Choosing N-representability conditions beyond P, Q and G: 5 electrons in 6 orbitals of MgS⁻ at 2.00 Å

MgS⁻, with its nuclei 2.00 Å apart along z. We keep 5 electrons in 6 localized ROHF/cc-pVTZ orbitals of the doublet, and freeze the other 24. Filled in the mean field: 1 = σ(Mg–S), 2 = πy(Mg–S). Half filled: 3 = sp(Mg). Empty: 4 = πx*(Mg–S), 5 = πy*(Mg–S), 6 = σ*(Mg–S).

H = Σ h_pq E_pq + ½ Σ (pq|rs)(E_pq E_rs − δ_qr E_ps), where E_pq = a_p†a_q + b_p†b_q, and a and b annihilate up and down electrons. Our bounds are for this finite model, defined by these rounded integrals, with h_pq = h_qp, (pq|rs) = (qp|rs) = (rs|pq) and all others zero. All energies are in millihartree.
h11 = −1972, h22 = −1429, h33 = −817, h44 = −867, h55 = −861, h66 = −913, h13 = 128, h16 = 173, h25 = 157, h36 = −147
(11|11) = 545, (11|22) = 405, (11|33) = 205, (11|44) = 260, (11|55) = 260, (11|66) = 335, (22|22) = 400, (22|33) = 172, (22|44) = 222, (22|55) = 236, (22|66) = 281, (33|33) = 275, (33|44) = 224, (33|55) = 224, (33|66) = 200, (44|44) = 249, (44|55) = 223, (44|66) = 228, (55|55) = 249, (55|66) = 228, (66|66) = 258
(12|12) = 64, (13|13) = 16, (14|14) = 11, (15|15) = 11, (16|16) = 48, (23|23) = 3, (24|24) = 4, (25|25) = 37, (26|26) = 17, (34|34) = 32, (35|35) = 32, (36|36) = 20, (45|45) = 13, (46|46) = 22, (56|56) = 22
(11|13) = −64, (11|16) = −77, (11|25) = −53, (11|36) = 48, (22|13) = −40, (22|16) = −54, (22|25) = −69, (22|36) = 38, (33|13) = 12, (33|16) = 5, (33|25) = 14, (33|36) = −23, (44|13) = −1, (44|16) = 1, (44|25) = −2, (44|36) = 10, (55|13) = −1, (55|16) = 1, (55|25) = 2, (55|36) = 10, (66|13) = −22, (66|16) = −23, (66|25) = −18, (66|36) = 23
(12|15) = −8, (12|23) = −4, (12|26) = −2, (12|35) = 12, (12|56) = 25, (13|16) = 21, (13|25) = 14, (13|36) = −11, (14|34) = 10, (14|46) = 5, (15|23) = 3, (15|26) = 11, (15|35) = 10, (15|56) = 5, (16|25) = 30, (16|36) = −9, (23|26) = 4, (23|35) = 5, (23|56) = 1, (24|45) = 2, (25|36) = −9, (26|35) = 7, (26|56) = 8, (34|46) = 14, (35|56) = 14

How cheaply can we bound the energy E of the lowest doublet to within 0.5? The variational 2-RDM (two-electron reduced density matrix) lower bound, or bootstrap, is a semidefinite program. Its unknowns are the one- and two-body moments (expectation values), and it minimizes ⟨H⟩ under conditions that the true state meets. The moments that it finds, the minimizer, need not be those of any state. They can be taken real, and averaged over spin rotations and the changes of orbitals' signs that leave H unchanged. For an open shell, averaging over rotations makes the program smaller but the bound weaker. We start with the sum rules ⟨N⟩ = 5, ⟨E_pq N⟩ = 5⟨E_pq⟩ and ⟨S²⟩ = ¾, and with ⟨O†O⟩ ≥ 0 for every O that removes two electrons (the P condition), adds two (Q) or moves one (G). At each step we try further conditions, going on to larger ones, up to a limit, if none gains much. We shortlist them by their results, and from that list keep the cheapest that meets the target, or else the cheapest that gains at least two thirds as much as the best.

For orbital 1, say, α1 = a1†a1, β1 = b1†b1, α1′ = 1 − α1, n1 = E11, m1 = 2 − n1, q1 = n1 − 1, S1 is its spin, and z1, s1 and d1 project on zero, single and double occupation. A configuration lists the number of electrons in each orbital. The upper bound comes from a truncated configuration-interaction (CI) trial state, here CISD (up to two electrons moved from 221000), at −4456.91. Its main configurations, with their weights rounded down, are 221000 98.3%, 201020 0.43%, 211010 0.36%, 111011 0.29%, 210011 0.16%, 021002 0.10%. We build several such states with the help of full CI, which is affordable here, and pick one with a small error. Full CI also guides the search, by showing how much is left to gain. Numbers are computed in floating point unless they are called proved. Proved bounds are rounded outwards. Unproved energies and gains can be off by 1 in their last digit, as we round them so that they add up. Working uses the printed numbers, an expectation value given without working uses the unrounded moments, and a 0 may be a small number rounded.

Step 1. P, Q and G give −4459.48, which leaves a gap of 2.57. We show a few of the moments, rounded, in units of 10⁻⁴. We mostly pick ones that differ a lot from the trial state's, or that a test below depends on.
moment | meaning | trial state | minimizer
m2 | holes in πy(Mg–S) | 188 | 318
q3 | excess electrons in sp(Mg) | −12 | 33
q3n5 | excess electrons in sp(Mg) times electrons in πy*(Mg–S) | −15 | −68
q3n6 | excess electrons in sp(Mg) times electrons in σ*(Mg–S) | −14 | −68
S2·S3 | spin correlation of πy(Mg–S) and sp(Mg) | −26 | 7
E52² | a pair from πy(Mg–S) to πy*(Mg–S) | −1308 | −1609
E61² | a pair from σ(Mg–S) to σ*(Mg–S) | −649 | −921
Against the trial state, the minimizer changes the terms of H that move no electrons by +3.77. Among the others, it saves most on moving a pair from σ(Mg–S) to σ*(Mg–S) (−1.31), then a pair from πy(Mg–S) to πy*(Mg–S) (−1.12), then an electron from σ(Mg–S) to σ*(Mg–S) (−0.75).

Erdahl's T1 condition is ⟨O†O + OO†⟩ ≥ 0 for any sum O of products of three annihilators. The three-body terms cancel. T2 is like T1, but for products of a creator followed by two annihilators. The negative eigenvalues of the whole T1 matrix, over spin orbitals, add up to −622 in those units, with most weight on products of the orbitals 126 (16%), 335 (11%), 235 (10%) and 336 (10%). Those of T2 add up to −2254, led by 5†16 (5%), 5†25 (5%), 6†25 (4%) and 5†26 (3%).

To find the numbered tests, we scan thousands of simple inequalities at the minimizer, and pick a few that it breaks, favouring short ones with a large estimated gain. For contrast, we sometimes add one that it meets.

(1) X = q3 + n6, the electrons in sp(Mg) and σ*(Mg–S) less 1, takes integer values, so X² ≥ X.
⟨X⟩ = ⟨q3 + n6⟩ = 33 + 112 = 145
⟨X²⟩ = ⟨1 + n6 − s3 + 2 d6 + 2 q3n6⟩ = 10000 + 112 − 9953 + 2(34) + 2(−68) = 91
⟨½X(X − 1)⟩ = ½(91) − ½(145) = −27, which is impossible. The trial state gives 24.7. Mixing in 27/51.7 ≈ 52% of the trial state would repair it, so alone it can close at most that much of the gap.

(2) An odd number of electrons in πx*(Mg–S) and πy*(Mg–S) leaves a net spin. With Y = 2 q3 + n4 + n5 − 1 and T = S4 − S5, Y + 2Tz is odd, so its square is at least 1, and averaging over rotations gives 3Y² + 4T² ≥ 3.
⟨Y²⟩ = ⟨5 − 4 q3 − n4 − n5 − 4 s3 + 2 d4 + 2 d5 + 4 q3n4 + 4 q3n5 + 2 n4n5⟩ = 50000 − 4(33) − 34 − 234 − 4(9953) + 2(17) + 2(84) + 4(−16) + 4(−68) + 2(16) = 9686
⟨T²⟩ = ⟨¾ s4 + ¾ s5 − 2 S4·S5⟩ = ¾(1) + ¾(67) − 2(1) = 49
⟨3Y² + 4T² − 3⟩ = 3(9686) + 4(49) − 30000 = −746, which is impossible. The trial state gives 290. So alone it can close at most 746/1036 ≈ 72% of the gap.

T2′ extends T2 by letting each of its two squares add its own single annihilators, on any of the same orbitals, to O. Braces limit O to some orbitals. Three sets in braces give the orbitals for each of O's three factors. Doublet or quartet limits O to that spin.
A condition's cost is its number of Lagrange multipliers: one for an equation or inequality, and r(r + 1)/2 for each spin block with r rows, which makes 2034 for P, Q and G. Its least eigenvalue is that of its matrix at the current minimizer, in the moments' units, with a row for each distinct product of operators. Its gain is the rise in the bound when we add it and solve again.
To search for good orbitals for a type of condition, we estimate the gains of many choices, solve with up to three of the most promising, and list the best. Other candidates may just take the orbitals of a numbered test. In all we solve with 26 conditions, and list 12.
condition | cost | least eigenvalue | gain
(2) alone | 1 | – | 0.24
(1) alone | 1 | – | 0.05
(1) for every choice of orbitals | 15 | – | 0.05
T2 on {2,3} | 39 | −25 | 0.06
quartet T2 on {1,3,6} | 45 | −10 | 0.12
(2) for every choice of orbitals | 60 | – | 0.24
T1 on {1,2,5,6} | 220 | −17 | 0.33
doublet T2 on {1,2,5}†{2,3}{3,5} | 231 | −25 | 0.16
T2 on {1,2,5}†{3}{2,3,5,6} | 276 | −34 | 0.21
quartet T2 on {3,5,6}†{1,3,5,6}{2,3,5,6} | 465 | −18 | 0.34
T1 on {1,2,3,6}{1,2,3,6}{2,3,5,6} | 721 | −37 | 0.88
T2′ on {1,2,3,6}†{1,3}{3,6} | 744 | −28 | 0.23
We keep T1 on {1,2,3,6}{1,2,3,6}{2,3,5,6}, and the gap falls to 1.69.

Step 2. The unit is now 10⁻⁵.
moment | meaning | trial state | minimizer
d4 | πx*(Mg–S) doubly occupied | 34 | 238
n4 | electrons in πx*(Mg–S) | 67 | 501
m2n4 | holes in πy(Mg–S) times electrons in πx*(Mg–S) | 6 | 820
S4·S5 | spin correlation of πx*(Mg–S) and πy*(Mg–S) | 0 | 59
E61² | a pair from σ(Mg–S) to σ*(Mg–S) | −6485 | −7777

The negative eigenvalues of T1 add up to −1811, led by 124 (29%), 146 (15%), 224 (11%) and 145 (6%). Those of T2 add up to −9245, led by 5†24 (8%), 1†15 (4%), 1†12 (4%) and 5†14 (3%).

(3) W = S1·S4 − 2 S4·S5 vanishes unless πx*(Mg–S) has an unpaired electron. If only orbital 1 has one too, W ≥ −¾, and if only 5 has, W ≥ −½. If both have, W is −¼ in the quartet and ¼ ± ½√7 in the doublets. So, rounding down, W ≥ −(9/8) s4.
⟨(9/8) s4 + S1·S4 − 2 S4·S5⟩ = (9/8)(25) + (−17) − 2(59) ≈ −107, which is impossible. The trial state gives 0.

(4) Let T = S1 + S6, the spin of σ(Mg–S) and σ*(Mg–S), and R = S − T. They must couple to spin ½, so T·S = ½(S² + T² − R²) is 0 if T² = 0, and otherwise has these ranges: T² = ¾, −¼ to ¾; T² = 2, −½ to 1. So T² + 3 T·S ≥ 0.
⟨T²⟩ = ⟨¾ s1 + ¾ s6 + 2 S1·S6⟩ = ¾(349) + ¾(505) + 2(−176) = 288.5
⟨T·R⟩ = ⟨S1·S2 + S1·S3 + S1·S4 + S1·S5 + S2·S6 + S3·S6 + S4·S6 + S5·S6⟩ = −145 + (−51) + (−17) + 92 + (−11) + (−121) + 22 + (−91) = −322
With T·S = T² + T·R, ⟨T² + 3 T·S⟩ = ⟨4 T² + 3 T·R⟩ = 4(288.5) + 3(−322) = 188, so it holds. The trial state gives 1124.

(5) While πx*(Mg–S) holds one electron, the other orbitals have spin 0 or 1, to make ½ in all. Then S4·S = ½(S² + S4² − (S − S4)²) is ¾ or −¼. So S4·S ≤ ¾ s4.
⟨S4·S⟩ = ⟨¾ s4 + S1·S4 + S2·S4 + S3·S4 + S4·S5 + S4·S6⟩ = ¾(25) + (−17) + 12 + 28 + 59 + 22 ≈ 123
⟨¾ s4 − S4·S⟩ = ¾(25) − 123 ≈ −104, which is impossible. The trial state gives 0.

We solve with 32 conditions, and list 12. From a long list like this one we also drop some at random, but never the best of all.
condition | cost | least eigenvalue | gain
(3) alone | 1 | – | 0.01
(5) alone | 1 | – | 0.03
(5) for every choice of orbitals | 6 | – | 0.03
(4) for every choice of orbitals | 15 | – | 0.00
(3) for every choice of orbitals | 120 | – | 0.03
quartet T2 on {1,3,6}†{1,4,5}{2,4,5} | 171 | −42 | 0.03
quartet T2 on {1,3,4,6} | 300 | −51 | 0.06
quartet T2 on {3,5,6}†{1,3,5,6}{2,3,5,6} | 465 | −18 | 0.00
T2′ on {1,3,6} | 606 | −127 | 0.12
T1 on {1,2,3,5,6} | 875 | −67 | 0.10
quartet T2 on {1,2,3,5,6} | 1275 | −78 | 0.36
T2′ on {1,2,3}†{1,3,5,6}{1,3,5,6} | 1882 | −286 | 0.43
The last addition has cut the gain of quartet T2 on {3,5,6}†{1,3,5,6}{2,3,5,6} from 0.34 to 0.00. We keep quartet T2 on {1,2,3,5,6}, and the gap falls to 1.33.

Step 3. The unit is now 10⁻⁴.
moment | meaning | trial state | minimizer
n4 | electrons in πx*(Mg–S) | 7 | 46
m1n4 | holes in σ(Mg–S) times electrons in πx*(Mg–S) | 8 | 56
m2n4 | holes in πy(Mg–S) times electrons in πx*(Mg–S) | 1 | 84
E61 | an electron from σ(Mg–S) to σ*(Mg–S) | 36 | 21
E41E43 | electrons from σ(Mg–S) to πx*(Mg–S) and from sp(Mg) to πx*(Mg–S) | −161 | −441

The negative eigenvalues of T1 add up to −139, led by 124 (46%), 224 (21%), 136 (4%) and 114 (4%). Those of T2 add up to −714, led by 6†24 (11%), 5†24 (11%), 6†14 (5%) and 4†56 (4%).

(6) An odd number of electrons in σ(Mg–S), πy(Mg–S) and πx*(Mg–S) leaves a net spin. With Y = m1 + m2 − n4 − 1 and T = S1 + S2 + S4, Y + 2Tz is odd, so 3Y² + 4T² ≥ 3.
⟨Y²⟩ = ⟨1 − m1 − m2 + 3 n4 + 2 z1 + 2 z2 + 2 d4 + 2 m1m2 − 2 m1n4 − 2 m2n4⟩ = 10000 − 89 − 243 + 3(46) + 2(21) + 2(63) + 2(23) + 2(57) − 2(56) − 2(84) = 9854
⟨T²⟩ = ⟨¾ s1 + ¾ s2 + ¾ s4 + 2 S1·S2 + 2 S1·S4 + 2 S2·S4⟩ = ¾(48) + ¾(117) + ¾(1) + 2(−15) + 2(−2) + 2(−2) = 86.5
⟨3Y² + 4T² − 3⟩ = 3(9854) + 4(86.5) − 30000 = −92, which is impossible. The trial state gives 131.

We solve with 12 conditions, and list 6.
condition | cost | least eigenvalue | gain
(6) for every choice of orbitals | 20 | – | 0.00
T2 on {3,4,6} | 423 | −6.1 | 0.01
quartet T2 on {1,4,6}†{1,3,4,6}{2,3,4,6} | 465 | −3.5 | 0.01
T1 on {1,2,3,4,5} | 875 | −14 | 0.05
T2′ on {1,2,3}†{1,3,5,6}{1,3,5,6} | 1882 | −19 | 0.25
T2 on {2,3,4,6}†{1,2,4}{1,3,4} | 1896 | −8.2 | 0.06
We keep T2′ on {1,2,3}†{1,3,5,6}{1,3,5,6}, and the gap falls to 1.08.

Step 4.
moment | meaning | trial state | minimizer
m2 | holes in πy(Mg–S) | 188 | 237
m1n4 | holes in σ(Mg–S) times electrons in πx*(Mg–S) | 8 | 34
m2n4 | holes in πy(Mg–S) times electrons in πx*(Mg–S) | 1 | 54
m2n5 | holes in πy(Mg–S) times electrons in πy*(Mg–S) | 263 | 333
E52² | a pair from πy(Mg–S) to πy*(Mg–S) | −1308 | −1460
Against the trial state, the minimizer changes the terms of H that move no electrons by +2.29. Among the others, it saves most on moving a pair from πy(Mg–S) to πy*(Mg–S) (−0.56), then an electron from σ(Mg–S) to σ*(Mg–S) (−0.49), then an electron from πy(Mg–S) to πy*(Mg–S) (−0.46).

The negative eigenvalues of T1 add up to −71, led by 124 (34%), 224 (20%), 146 (7%) and 235 (7%). Those of T2 add up to −352, led by 5†24 (14%), 6†24 (9%), 3†25 (4%) and 5†25 (3%).

(7) This tests the amplitude for moving an electron from sp(Mg) to σ*(Mg–S) with the T1 operators u = a1b4a6, v = a1a3b4, w = a2b4a5 and x = a1b3a4, writing (u,v) for ⟨u†v + vu†⟩.
(u,u) = ⟨α1β4α6 + α1′β4′α6′⟩ = ⟨½ m1 − ¼ m1n4 − ¼ m1n6 + ¼ n4n6 − ⅓ S1·S4 + ⅓ S1·S6 − ⅓ S4·S6⟩ = ½(87) − ¼(34) − ¼(101) + ¼(22) − ⅓(0) + ⅓(−17) − ⅓(1) = 9.25
(v,v) = ⟨α1α3β4 + α1′α3′β4′⟩ = ⟨¼ m1 + ¼ n4 − ¼ m1q3 − ¼ m1n4 + ¼ q3n4 + ⅓ S1·S3 − ⅓ S1·S4 − ⅓ S3·S4⟩ = ¼(87) + ¼(31) − ¼(−4) − ¼(34) + ¼(−25) + ⅓(−4) − ⅓(0) − ⅓(0) ≈ 14.4
(w,w) = ⟨α2β4α5 + α2′β4′α5′⟩ = ⟨½ m2 − ¼ m2n4 − ¼ m2n5 + ¼ n4n5 − ⅓ S2·S4 + ⅓ S2·S5 − ⅓ S4·S5⟩ = ½(237) − ¼(54) − ¼(333) + ¼(31) − ⅓(−2) + ⅓(−43) − ⅓(2) ≈ 15.2
(x,x) = ⟨α1β3α4 + α1′β3′α4′⟩ = ⟨¼ m1 + ¼ n4 − ¼ m1q3 − ¼ m1n4 + ¼ q3n4 − ⅓ S1·S3 + ⅓ S1·S4 − ⅓ S3·S4⟩ = ¼(87) + ¼(31) − ¼(−4) − ¼(34) + ¼(−25) − ⅓(−4) + ⅓(0) − ⅓(0) ≈ 17.1
(u,v) = ⟨a6†a3α1′ − a6†a3β4⟩ = ⟨⅙ E63m1 − ⅓ E63n4 + ⅙ E61E13 − ⅙ E43E64⟩ = ⅙(39) − ⅓(7) + ⅙(29) − ⅙(−8) ≈ 10.3
(u,w) = ⟨a1†a6†a5a2⟩ = ⟨⅙ E12E65 − ⅙ E62E15⟩ = ⅙(−31) − ⅙(6) ≈ −6.2
(u,x) = ⟨a6†b4†b3a4⟩ = ⟨⅙ E63n4 + ⅓ E43E64⟩ = ⅙(7) + ⅓(−8) = −1.5
(v,w) = ⟨−a2†a5†a3a1⟩ = ⟨−⅙ E21E53 + ⅙ E51E23⟩ = −⅙(−11) + ⅙(17) ≈ 4.7
(v,x) = ⟨−a3†b4†b3a4⟩ = ⟨⅔ S3·S4⟩ = ⅔(0) = 0
(w,x) = 0
For O = 9u − 7v + 5w + x, (O,O) = 81(9.25) + 49(14.4) + 25(15.2) + 17.1 − 126(10.3) + 90(−6.2) + 18(−1.5) − 70(4.7) − 14(0) + 10(0) ≈ −360, which is impossible. The trial state gives 156. So alone it can close at most 360/516 ≈ 70% of the gap.

Three-positivity is ⟨O†O⟩ ≥ 0 for every O with terms of degree one and three, with the three-body moments as new unknowns. A triangle inequality says that the probabilities of an occupation pattern on three spin orbitals and of its opposite have a nonnegative sum. Higher moments are chosen to make the least eigenvalue as large as possible, even where kept conditions share them.
We solve with 24 conditions, and list 12.
condition | cost | least eigenvalue | gain
(7) alone | 1 | – | 0.01
T1 on {4}{1,2}{3,5,6} | 99 | −3.3 | 0.02
all triangle inequalities | 440 | −1.2 | 0.00
T1 on {1,2,3,5,6} | 875 | −3.6 | 0.04
three-positivity on {2,4,5} | 1094 | −2.6 | 0.02
quartet T2 on {2,3,4,5}†{1,3,4,5,6}{2,3,4,5,6} | 1830 | −3.6 | 0.01
doublet T2 on {2,3,4,5}†{2,4}{3,4,5,6} | 1830 | −3.8 | 0.01
T2 on {2,3,4,6}†{1,2,4}{1,3,4} | 1896 | −2.7 | 0.01
all of T1 | 2695 | −7.4 | 0.13
T2′ on {1,2,3,5,6} | 10455 | −19 | 0.61
T2′ on {2,3,4,5,6}†{2,3,4}{1,3,4,5,6} | 11983 | −6.0 | 0.08
doublet T2 on {2,3,4,5,6}†{3,4,5,6}{1,2,3,4,5} | 12090 | −6.8 | 0.08
We keep T2′ on {1,2,3,5,6}, and the gap falls to 0.47.

These four additions cost 14333, and meet the target. Leaving out each addition in turn would lose 0.00, 0.00, 0.00 and 0.61. So T2′ on {1,2,3}†{1,3,5,6}{1,3,5,6}, the costliest that the target can spare, could now be dropped, which would save 1882 and leave a gap of 0.47. For comparison, P, Q and G would leave 1.27 with all of T1 at a cost of 2695, or 0.39 with all of T2′ at a cost of 30201.

For the member of the multiplet with Sz = S, which S₊ annihilates, instead of the average over rotations, P, Q and G alone would cost 5772 and leave an energy gap of 1.14.

For the conditions that we kept, the Lagrange multipliers write H as a constant plus terms with nonnegative expectation values (a sum-of-squares certificate, too long to print). Rounding them and the trial state, checking in exact arithmetic and rounding the result outwards proves −4457.39 ≤ E ≤ −4456.91.
Evaluating the certificate in the trial state shows where the remaining gap is, rounded so as to add up: 0.03 in P, 0.04 in Q, 0.03 in G and 0.37 in T2′ on {1,2,3,5,6}. The other conditions have under 0.01 each. Full CI gives −4457.24, so 0.33 of the gap is the trial state's own error.